# A lower bound that keeps the on-site repulsion, by freezing one spin at a time: the π electrons of cyclopropenone

Cyclopropenone (C₃H₂O, SMILES O=C1C=C1, with its heavy atoms numbered from the left). Bond lengths in Å: O–C2 1.19; C2–C3, C2–C4 1.43; C3–C4 1.35. We keep 4 electrons in 4 atom-centred combinations of RHF/6-31G* orbitals, and freeze the other 24. They are 1 = p(O), 2 = p(C2), 3 = p(C3), 4 = p(C4). Only the Coulomb integrals (pp|qq) are kept, and the mean field of the others is included in h.

H = Σ h_pq E_pq + ½ Σ (pq|rs) (E_pq E_rs − δ_qr E_ps), where E_pq = a†_p↑ a_q↑ + a†_p↓ a_q↓. It is defined by these rounded integrals, in units of 5 millihartree, with h_pq = h_qp and (pq|rs) = (qp|rs) = (rs|pq). Any others are zero.
h11 = −313, h22 = −285, h33 = −238, h44 = −238, h12 = −36, h13 = 6, h14 = 6, h23 = −24, h24 = −24, h34 = −26
(11|11) = 162, (11|22) = 77, (11|33) = 40, (11|44) = 40, (22|22) = 133, (22|33) = 64, (22|44) = 64, (33|33) = 125, (33|44) = 67, (44|44) = 125

Proved bounds are rounded outwards, gaps and percentages come from the printed bounds, and a number after “at most” is rounded up. Means, estimates and other approximate numbers below are rounded one at a time, so a list of them can miss its exact total in the last digit, and one that shows as zero may just be small.

The aim is to bound the lowest energy E of 4 electrons from below, by an argument whose matrices have only one row for each orbital. Write n1 = E_11, T12 = E_12 + E_21 and so on, and |A|² = A†A.

## A trial state

For an upper bound use a Gutzwiller state ψ. Start from the determinant with these molecular orbitals, given as unnormalized combinations of orbitals 1 to 4:
two electrons in each of (50, 18, −5, −5) and (−1, 29, 50, 50)
Expand it in occupations of the original orbitals, and multiply each term by g_p for every doubly occupied p, with g = (0.55, 0.85, 0.65, 0.65).
Summing exactly over its 25 determinants gives, for the occupations and the main hops,
⟨n1⟩ ≈ 1.49, ⟨n2⟩ ≈ 0.77, ⟨n3⟩ ≈ 0.87, ⟨n4⟩ ≈ 0.87, ⟨T12⟩ ≈ 1.52, ⟨T23⟩ ≈ 0.77, ⟨T24⟩ ≈ 0.77, ⟨T34⟩ ≈ 1.62
The one-electron part of H has the mean −1239.393 and the repulsion 407.621, both rounded up, so E ≤ −831.77.

## Dropping the fluctuations

Measure the charges from round values near their means, δn = n − (1.5, 0.7, 0.9, 0.9), and let W = ½ Σ (pp|qq) δn_p δn_q, summed over all p and q. Then
H − W = −639.845 − 25.1 n1 − 27.7 n2 − 22.9 n3 − 22.9 n4 − 36 T12 + 6 T13 + 6 T14 − 24 T23 − 24 T24 − 26 T34
Call the matrix of this one-electron operator F. Its eigenvalues, rounded down and checked exactly, are −79.25, −45.12, 3.1 and 22.66. The Coulomb matrix (pp|qq) is positive definite, so dropping W and filling the lowest levels gives Onsager's bound, E ≥ −639.845 − 2·79.25 − 2·45.12 = −888.585.

That is about 56.82 below the upper bound, and ⟨W⟩ in ψ accounts for 46.38 of it, because hopping keeps the charges fluctuating:
⟨δn1²⟩ ≈ 0.30, ⟨δn2²⟩ ≈ 0.39, ⟨δn3²⟩ ≈ 0.34, ⟨δn4²⟩ ≈ 0.34

## How much on-site repulsion can be kept

The next argument can handle on-site terms ½ u_p δn_p², so take as much of them out of W as leaves the rest a sum of squares. Then Σ u_p c_p² can't exceed Σ (pp|qq) c_p c_q for any charges c that add up to zero. The tightest limits from moving one charge between two orbitals, along with the tightest for each orbital, are
u1 + u2 ≤ 141, u2 + u3 ≤ 130, u2 + u4 ≤ 130, u3 + u4 ≤ 116
W is smallest on a pattern of charges near c = (−1, 2, 0, −1), which gives the limit u1 + 4 u2 + u4 ≤ 335.
Each unit of u_p gains about ½ ⟨δn_p²⟩, and the estimates here use unrounded values. Equal values can go up to about 55.3, for an estimated gain of 37.8. By this estimate, it is better to spend where the fluctuation is largest for its coefficient in these limits. Within the limits from every possible c, we maximize a weighted sum of the √(u_p + ū), where ū is the limit for equal values. We try weighting by the fluctuations, and then by how fast each u_p raises the next argument's bound, and keep the u with the higher bound. Tuning numerically gives
u = (78, 48, 56, 56), with an estimated gain of 39.9.
With these values, the rest of W is smallest on a pattern of charges near c = (−1, 2, −1, 0), which gives the limit u1 + 4 u2 + u3 ≤ 335.
The δn add up to zero, so eliminate δn4 from W′ = W − ½ Σ u_p δn_p² and complete the square in each of the others in turn. The weights are about 37, 0.92 and 1.8, all positive, so W′ ≥ 0, and dropping it leaves a Hubbard model.

## Freezing one spin at a time

Let z_p = n_p − 1 and s_pσ = 2 a†_pσ a_pσ − 1, which is ±1. Then ½ u_p z_p² = Δ_p (1 + s_p↑ s_p↓), with Δ = u/4. Following Langer and Mattis, give half of this interaction to each spin. The up electrons then move in a potential ±Δ_p that the down electrons set:
K↑ = Σ M_pq (a†_p↑ a_q↑ − ½ δ_pq), with M_pq = f_pq + δ_pq Δ_p s_p↓,
and likewise for K↓. Off the diagonal, f = F. On it, f_pp = F_pp − u_p z̄_p − μ − v_p, where z̄ = z − δn is roughly the mean of z, and μ is a chemical potential, which is tuned, and usually puts zero between the filled and empty eigenvalues of f, or near a half-filled one. The terms v_p z_p are held back to cancel ones that the squares will produce, so v is adjusted to match those, both before and after the squares are rounded. Take
Δ = (19.5, 12, 14, 14)
z̄ = (0.5, −0.3, −0.1, −0.1)
μ = −23
v = (−11.1, 2.5, 2.1, 2.1)
Then f has the diagonal (−30, 7.2, 3.6, 3.6). The constant gains tr F + Σ Δ + ½ Σ u z̄² + μ Σ z, and becomes −639.845 − 98.6 + 59.5 + 12.47 = −666.475. So
H ≥ K↑ + K↓ − 666.475 − 11.1 z1 + 2.5 z2 + 2.1 z3 + 2.1 z4

For two vectors χ and φ, let C = Σ χ_p a_p↑ and B = Σ (Mφ)_p a_p↑. The s_p↓ commute with every a_q↑, so B†B + BB† is just |Mφ|², and the terms with six fermion operators cancel between these two squares:
|wC + B|² + |wC† − B†|² = w² |χ|² + |Mφ|² + w ([C†, B] + [B†, C])
If the χ and φ run over dual bases, the commutators add up to 4K↑. Since s² = 1, |Mφ|² = φ·Qφ + 2 Σ Δ_p φ_p (fφ)_p s_p↓, where Q = f² + Δ². So, dividing by 4w and adding the two spins,
K↑ + K↓ ≥ −Σ (w |χ|² + φ·Qφ/w)/2 − Σ r_p z_p, with r_p = Δ_p Σ φ_p (fφ)_p/w,
where the unlabelled sums run over the basis, and each member has its own w > 0. Call the first sum the cost. The lower triangle of Q, rounded, is
1: 2648
2: 533, 2644
3: 550, 149, 1497
4: 550, 149, 425, 1497

## Choosing the basis

The simplest choice makes χ = φ each orbital in turn, with w = √Q_pp. The cost is then about 51.5 + 51.4 + 38.7 + 38.7 = 180.3, which would give about −846.8 if the terms in z still cancelled. That wastes the off-diagonal part of Q. Replacing the basis vector φ⁽ᵏ⁾ by φ⁽ᵏ⁾ − x φ⁽ʲ⁾, and χ⁽ʲ⁾ by χ⁽ʲ⁾ + x χ⁽ᵏ⁾, keeps the bases dual. To second order it is best at x = Q_jk/(w_j (w_j + w_k)), where it gains Q_jk²/(2 w_j w_k (w_j + w_k)). These are the pairs with a Q_jk that is not rounded to zero, or the twelve largest if there are more, worked out from the unrounded Q.

| j, k | x | estimated gain |
| --- | --- | --- |
| 1, 2 | 0.10 | 0.52 |
| 1, 3 | 0.12 | 0.84 |
| 1, 4 | 0.12 | 0.84 |
| 2, 3 | 0.03 | 0.06 |
| 2, 4 | 0.03 | 0.06 |
| 3, 4 | 0.14 | 0.78 |

No basis can bring the cost below the trace of √Q, which is about 177.4. That is reached when Σ w χχᵀ = √Q, so take the χ from completing squares in √Q, which to first order gives the x above. We choose the basis before the last adjustment of v, and so with a Q slightly different from the one shown. The dual vectors φ form a triangular matrix. Round it to one decimal, move entries below its diagonal by 0.1 where that lowers the cost, and drop those that gain almost nothing. The χ are then the exact duals of the φ, and are shown rounded. Each w is near √(φ·Qφ/|χ|²), and each cost (w |χ|² + φ·Qφ/w)/2 is rounded up.

| φ | χ | φ·Qφ | w | cost |
| --- | --- | --- | --- | --- |
| (1, 0, 0, 0) | (1, 0.1, 0.1, 0.11) | 2648.3 | 51 | 52.29 |
| (−0.1, 1, 0, 0) | (0, 1, 0, 0) | 2564 | 51 | 50.64 |
| (−0.1, 0, 1, 0) | (0, 0, 1, 0.1) | 1413.5 | 37 | 37.79 |
| (−0.1, 0, −0.1, 1) | (0, 0, 0, 1) | 1354.5 | 37 | 36.81 |

They give r ≈ (−11.13, 2.54, 2.16, 2.12). Since |z_p| ≤ 1, what is left of Σ (v_p − r_p) z_p is at least −0.15. Hence
E ≥ −666.475 − 52.29 − 50.64 − 37.79 − 36.81 − 0.15 = −844.155
which closes 78% of the gap between Onsager's bound and the upper bound.

## Where the slack is

The lower bound is at most 12.39 below the upper bound. Evaluating each nonnegative part in ψ shows where that slack lies.

| part | slack |
| --- | --- |
| W′, the repulsion that was dropped | 6.45 |
| the squares of the first row | 1.94 |
| the squares of the second row | 1.67 |
| the squares of the third row | 1.09 |
| the squares of the fourth row | 1.04 |
| rounding, and the leftover terms in z | 0.20 |

## Result

So, rounding outwards, −844.16 ≤ E ≤ −831.77 is proved for this Hamiltonian. The window is 12.39 wide (about 62 millihartree). Diagonalizing in floating point gives E ≈ −831.89, which isn't part of the proof.

# The same method for the π electrons of the molecule O=CC=NO with its O5–H8 bond stretched to 1.15 Å

The molecule C₂H₃NO₂ (SMILES O=CC=NO, with its heavy atoms numbered from the left), with its O5–H8 bond stretched from 0.97 to 1.15 Å. Bond lengths in Å: O1–C2 1.20; C3–N 1.27. We keep 6 electrons in 5 atom-centred combinations of RHF/6-31G orbitals, and freeze the other 32. They are 1 = p(O1), 2 = p(C2), 3 = p(C3), 4 = p(N), 5 = p(O5). Only the Coulomb integrals (pp|qq) are kept, and the mean field of the others is included in h.

H = Σ h_pq E_pq + ½ Σ (pq|rs) (E_pq E_rs − δ_qr E_ps), where E_pq = a†_p↑ a_q↑ + a†_p↓ a_q↓. It is defined by these rounded integrals, in units of 10 millihartree, with h_pq = h_qp and (pq|rs) = (qp|rs) = (rs|pq). Any others are zero.
h11 = −170, h22 = −167, h33 = −173, h44 = −194, h55 = −218, h12 = −17, h13 = 2, h23 = −12, h24 = 2, h25 = −1, h34 = −16, h35 = 1, h45 = −12
(11|11) = 82, (11|22) = 37, (11|33) = 21, (11|44) = 15, (11|55) = 13, (22|22) = 65, (22|33) = 31, (22|44) = 20, (22|55) = 18, (33|33) = 63, (33|44) = 35, (33|55) = 22, (44|44) = 75, (44|55) = 34, (55|55) = 79

The aim is to bound the lowest energy E of 6 electrons from below, by an argument whose matrices have only one row for each orbital.

## A trial state

For an upper bound use a Gutzwiller state ψ. Start from the determinant with these molecular orbitals, given as unnormalized combinations of orbitals 1 to 5:
two electrons in each of (1, −1, −6, 6, 50), (25, 12, 1, −2, 0) and (−2, 9, 46, 50, 0)
Expand it in occupations of the original orbitals, and multiply each term by g_p for every doubly occupied p, with g = (0.4, 0.9, 0.65, 0.6, 0.75).
Summing exactly over its 100 determinants gives, for the occupations and the main hops,
⟨n1⟩ ≈ 1.18, ⟨n2⟩ ≈ 0.84, ⟨n3⟩ ≈ 0.99, ⟨n4⟩ ≈ 1.05, ⟨n5⟩ ≈ 1.94, ⟨T12⟩ ≈ 1.72, ⟨T23⟩ ≈ 0.42, ⟨T34⟩ ≈ 1.71, ⟨T45⟩ ≈ 0.45
The one-electron part of H has the mean −1206.29 and the repulsion 431.08, both rounded up, so E ≤ −775.21.

## Dropping the fluctuations

Measure the charges from round values near their means, δn = n − (1.2, 0.8, 1, 1.1, 1.9), and let W = ½ Σ (pp|qq) δn_p δn_q, summed over all p and q. Then
H − W = −630.59 − 20.8 n1 − 15.9 n2 − 11.2 n3 − 15.4 n4 − 18 n5 − 17 T12 + 2 T13 − 12 T23 + 2 T24 − T25 − 16 T34 + T35 − 12 T45
Its eigenvalues, rounded down and checked exactly, are −38.52, −33.06, −17.78, −4.16 and 12.2. The Coulomb matrix (pp|qq) is positive definite, so dropping W and filling the lowest levels gives Onsager's bound, E ≥ −630.59 − 2·38.52 − 2·33.06 − 2·17.78 = −809.31.

That is about 34.10 below the upper bound, and ⟨W⟩ in ψ accounts for 22.82 of it, because hopping keeps the charges fluctuating:
⟨δn1²⟩ ≈ 0.28, ⟨δn2²⟩ ≈ 0.30, ⟨δn3²⟩ ≈ 0.30, ⟨δn4²⟩ ≈ 0.30, ⟨δn5²⟩ ≈ 0.06

## How much on-site repulsion can be kept

The next argument can handle on-site terms ½ u_p δn_p², so take as much of them out of W as leaves the rest a sum of squares. Then Σ u_p c_p² can't exceed Σ (pp|qq) c_p c_q for any charges c that add up to zero. The tightest limits from moving one charge between two orbitals, along with the tightest for each orbital, are
u1 + u2 ≤ 73, u2 + u3 ≤ 66, u3 + u4 ≤ 68, u4 + u5 ≤ 86
W is smallest on a pattern of charges near c = (1, −3, 3, −2, 1), which gives the limit u1 + 9 u2 + 9 u3 + 4 u4 + u5 ≤ 633.
Equal values can go up to about 26.0, for an estimated gain of 16.0. Tuning numerically gives
u = (57, 12, 29, 27, 48), with an estimated gain of 19.5.
With these values, the rest of W is smallest on a pattern of charges near c = (0, 1, −2, 2, −1), which gives the limit u2 + 4 u3 + 4 u4 + u5 ≤ 288.
The δn add up to zero, so eliminate δn5 from W′ = W − ½ Σ u_p δn_p² and complete the square in each of the others in turn. The weights are about 15, 1.2, 5.5 and 0.46, all positive, so W′ ≥ 0, and dropping it leaves a Hubbard model.

## Freezing one spin at a time

Take
Δ = (14.25, 3, 7.25, 6.75, 12)
z̄ = (0.2, −0.2, 0, 0.1, 0.9)
μ = −15
v = (−4.7, 0.5, 0.2, −0.4, −10.6)
Then f has the diagonal (−12.5, 1, 3.6, −2.7, −35.6). The constant gains tr F + Σ Δ + ½ Σ u z̄² + μ Σ z, and becomes −630.59 − 81.3 + 43.25 + 20.955 − 15 = −662.685. So
H ≥ K↑ + K↓ − 662.685 − 4.7 z1 + 0.5 z2 + 0.2 z3 − 0.4 z4 − 10.6 z5

The lower triangle of Q, rounded, is
1: 652
2: 172, 448
3: 186, −122, 471
4: −66, 201, −50, 457
5: 19, −1, 172, 442, 1557

## Choosing the basis

The simplest choice makes χ = φ each orbital in turn, with w = √Q_pp. The cost is then about 25.5 + 21.2 + 21.7 + 21.4 + 39.5 = 129.3, which would give about −792.0 if the terms in z still cancelled. That wastes the off-diagonal part of Q. These are the pairs with a Q_jk that is not rounded to zero, or the twelve largest if there are more, worked out from the unrounded Q.

| j, k | x | estimated gain |
| --- | --- | --- |
| 1, 2 | 0.14 | 0.58 |
| 1, 3 | 0.15 | 0.66 |
| 1, 4 | −0.06 | 0.09 |
| 1, 5 | 0.01 | 0.00 |
| 2, 3 | −0.13 | 0.38 |
| 2, 4 | 0.22 | 1.05 |
| 2, 5 | 0.00 | 0.00 |
| 3, 4 | −0.05 | 0.06 |
| 3, 5 | 0.13 | 0.28 |
| 4, 5 | 0.34 | 1.90 |

No basis can bring the cost below the trace of √Q, which is about 122.7. That is reached when Σ w χχᵀ = √Q, so take the χ from completing squares in √Q, which to first order gives the x above.

| φ | χ | φ·Qφ | w | cost |
| --- | --- | --- | --- | --- |
| (1, 0, 0, 0, 0) | (1, 0.2, 0.16, −0.04, 0.056) | 652.3 | 25 | 26.43 |
| (−0.2, 1, 0, 0, 0) | (0, 1, −0.2, 0.3, −0.07) | 405.5 | 19 | 21.46 |
| (−0.2, 0.2, 1, 0, 0) | (0, 0, 1, 0, 0.1) | 377.5 | 19 | 19.53 |
| (0.1, −0.3, 0, 1, 0) | (0, 0, 0, 1, 0.5) | 359.8 | 17 | 21.21 |
| (−0.1, 0.2, −0.1, −0.5, 1) | (0, 0, 0, 0, 1) | 1170.4 | 34 | 34.22 |

They give r ≈ (−4.69, 0.45, 0.18, −0.45, −10.55). Since |z_p| ≤ 1, what is left of Σ (v_p − r_p) z_p is at least −0.18. Hence
E ≥ −662.685 − 26.43 − 21.46 − 19.53 − 21.21 − 34.22 − 0.18 = −785.715
which closes 69% of the gap between Onsager's bound and the upper bound.

## Where the slack is

The lower bound is at most 10.51 below the upper bound.

| part | slack |
| --- | --- |
| W′, the repulsion that was dropped | 3.35 |
| the squares of the first row | 1.39 |
| the squares of the second row | 1.20 |
| the squares of the third row | 1.03 |
| the squares of the fourth row | 0.23 |
| the squares of the fifth row | 3.14 |
| rounding, and the leftover terms in z | 0.15 |
| rounding of the total and of the rows above | 0.02 |

## Result

So, rounding outwards, −785.72 ≤ E ≤ −775.21 is proved for this Hamiltonian. The window is 10.51 wide (about 105 millihartree). Diagonalizing in floating point gives E ≈ −775.76, which isn't part of the proof.